Certified bond orders and spin densities of the cation of 3-aminoacrolein in the Hubbard model

The neutral parent is C₃H₅NO, with the SMILES NC=CC=O. Its five heavy atoms, numbered in that order, have one π orbital each, and the four bonds are 1–2–3–4–5. The Hamiltonian is H = −t Σ hᵢⱼ + Σ εᵢnᵢ + U Σ nᵢ↑nᵢ↓, where hᵢⱼ = Σσ (c†ᵢσ cⱼσ + h.c.) hops along a bond. Here t = 1 and U = 3, so energies are in units of t. The site energy εᵢ is −3 on nitrogen 1, −1 on oxygen 5, and 0 elsewhere.

Consider the lowest state of this finite lattice model with five π electrons and total spin S = Sᶻ = 1/2, or the equal mixture if there are several. We bound its expectation values of 12 local operators X, such as h₁₂, Sᶻ₅, n₂↑n₂↓ and S₄·S₅. A bond's order is ⟨hᵢⱼ⟩/2.

Bounds are rounded outwards (lower ones down, upper ones up). Ratios and percentages come from the printed numbers.

The Hückel levels are −3.333, −1.850, −0.867, 0.474 and 1.577, so five free electrons leave an open shell, with one in the orbital at −0.867. Atom by atom, the frontier orbital is (0.22, −0.47, −0.63, −0.08, 0.57) at −0.867. A numerical eigenvector of spin 1/2 over 100 determinants shows that the lowest doublet has ⟨H⟩ ≤ −7.6010, against −7.2122 for the best determinant found, a correlation energy of 0.3888. So that doublet's ⟨X⟩ lies between the least and greatest values over all moments that obey its ceiling on ⟨H⟩, make ⟨A†B⟩ a positive semidefinite matrix, and have ⟨A†Z⟩ = 0 for Z = Σnᵢ − 5 and the total Sᶻ − 1/2 and S⁺. A and B run over 1, cᵢσ, nᵢ, nᵢ↑nᵢ↓, cᵢ↑cᵢ↓ and the spins Sᵢ and the families below, together with adjoints, spin-rotated images and i ↔ j.

level | added | moments | ⟨H⟩ ≥ | room under the ceiling | room/correlation energy | seconds for all X
1 | nᵢ↓cᵢ↑ on the 5 atoms | 205 | −7.8160 | 0.2150 | 55% | 1.2
2 | Sᶻᵢcⱼ↑ + S⁻ᵢcⱼ↓ on the 4 bonds; Sᶻᵢcₖ↑ + S⁻ᵢcₖ↓ on the 3 pairs i, k two bonds apart | 519 | −7.6360 | 0.0350 | 9.0% | 7.6
3 | c†c and cc on all 10 pairs (the D, Q and G conditions); c†ⱼ↓cᵢ↑cᵢ↓ on the 4 bonds; nᵢcⱼ↑ on the 4 bonds | 1207 | −7.6053 | 0.0043 | 1.1% | 47
4 | stationarity conditions, ⟨[H, A†B]⟩ = 0, true of any eigenstate, for A and B of the form cᵢ↑ or nᵢ↓cᵢ↑ | 1207 | −7.6042 | 0.0032 | 0.82% | 40

Each end of each interval on ⟨X⟩ has its own verified certificate.

X | free electrons | level 1 | level 2 | level 3 | level 4 | trial state
h₁₂ | 0.903 | [0.75, 1.69] | [1.14, 1.53] | [1.2997, 1.4303] | [1.3590, 1.3772] | 1.3710
h₂₃ | 0.958 | [0.43, 1.44] | [0.74, 1.16] | [0.8620, 1.0094] | [0.9234, 0.9439] | 0.9330
h₃₄ | 1.026 | [0.43, 1.56] | [0.78, 1.31] | [0.943, 1.135] | [1.022, 1.056] | 1.039
h₄₅ | 1.514 | [0.52, 1.73] | [0.95, 1.51] | [1.163, 1.364] | [1.246, 1.284] | 1.269
h₁₂ − h₂₃ | −0.055 | [−0.53, 1.16] | [0.03, 0.75] | [0.3038, 0.5560] | [0.4167, 0.4521] | 0.4380
Sᶻ₁ | 0.025 | [−0.16, 0.30] | [−0.017, 0.172] | [0.0525, 0.1085] | [0.0746, 0.0835] | 0.0788
Sᶻ₄ | 0.003 | [−0.23, 0.28] | [−0.148, 0.035] | [−0.0979, −0.0684] | [−0.0894, −0.0802] | −0.0864
Sᶻ₅ | 0.161 | [−0.14, 0.46] | [0.10, 0.36] | [0.2102, 0.2930] | [0.2440, 0.2617] | 0.2538
n₁↑n₁↓ | 0.862 | [0.24, 0.86] | [0.42, 0.69] | [0.5067, 0.5979] | [0.5504, 0.5599] | 0.5552
n₂↑n₂↓ | 0.041 | [0.000, 0.190] | [0.023, 0.100] | [0.0425, 0.0692] | [0.0541, 0.0566] | 0.0554
S₂·S₃ | −0.052 | [−0.60, 0.59] | [−0.226, −0.043] | [−0.1514, −0.0904] | [−0.1257, −0.1085] | −0.1171
S₄·S₅ | −0.214 | [−0.64, 0.63] | [−0.48, −0.22] | [−0.4147, −0.3250] | [−0.3800, −0.3616] | −0.3715

Level 2 proves that bond 1–2 has a higher order than 2–3 and that the interaction lowers ⟨S₄·S₅⟩. Level 3 proves that the interaction raises ⟨n₂↑n₂↓⟩ and that the spin density on atom 4 is negative. Subtracting level 4's intervals of h₁₂ and h₂₃ would give [0.4151, 0.4538], 1.09 times as wide as bounding the difference itself. Stationarity narrows the intervals by 69% for Sᶻ₄ up to 91% for n₂↑n₂↓.

A worse trial state raises the ceiling. At level 3 the interval for h₂₃ then grows like this:

ceiling raised by | room | interval | width/√room
0 | 0.0043 | [0.8620, 1.0094] | 2.2
0.004 | 0.0083 | [0.8321, 1.0376] | 2.3
0.01 | 0.0143 | [0.7985, 1.0687] | 2.3
0.06 | 0.0643 | [0.6353, 1.2105] | 2.3

From the first row to the third, the width goes as the room to the power 0.50, near the ½ expected if the least energy at fixed ⟨X⟩ is quadratic in ⟨X⟩.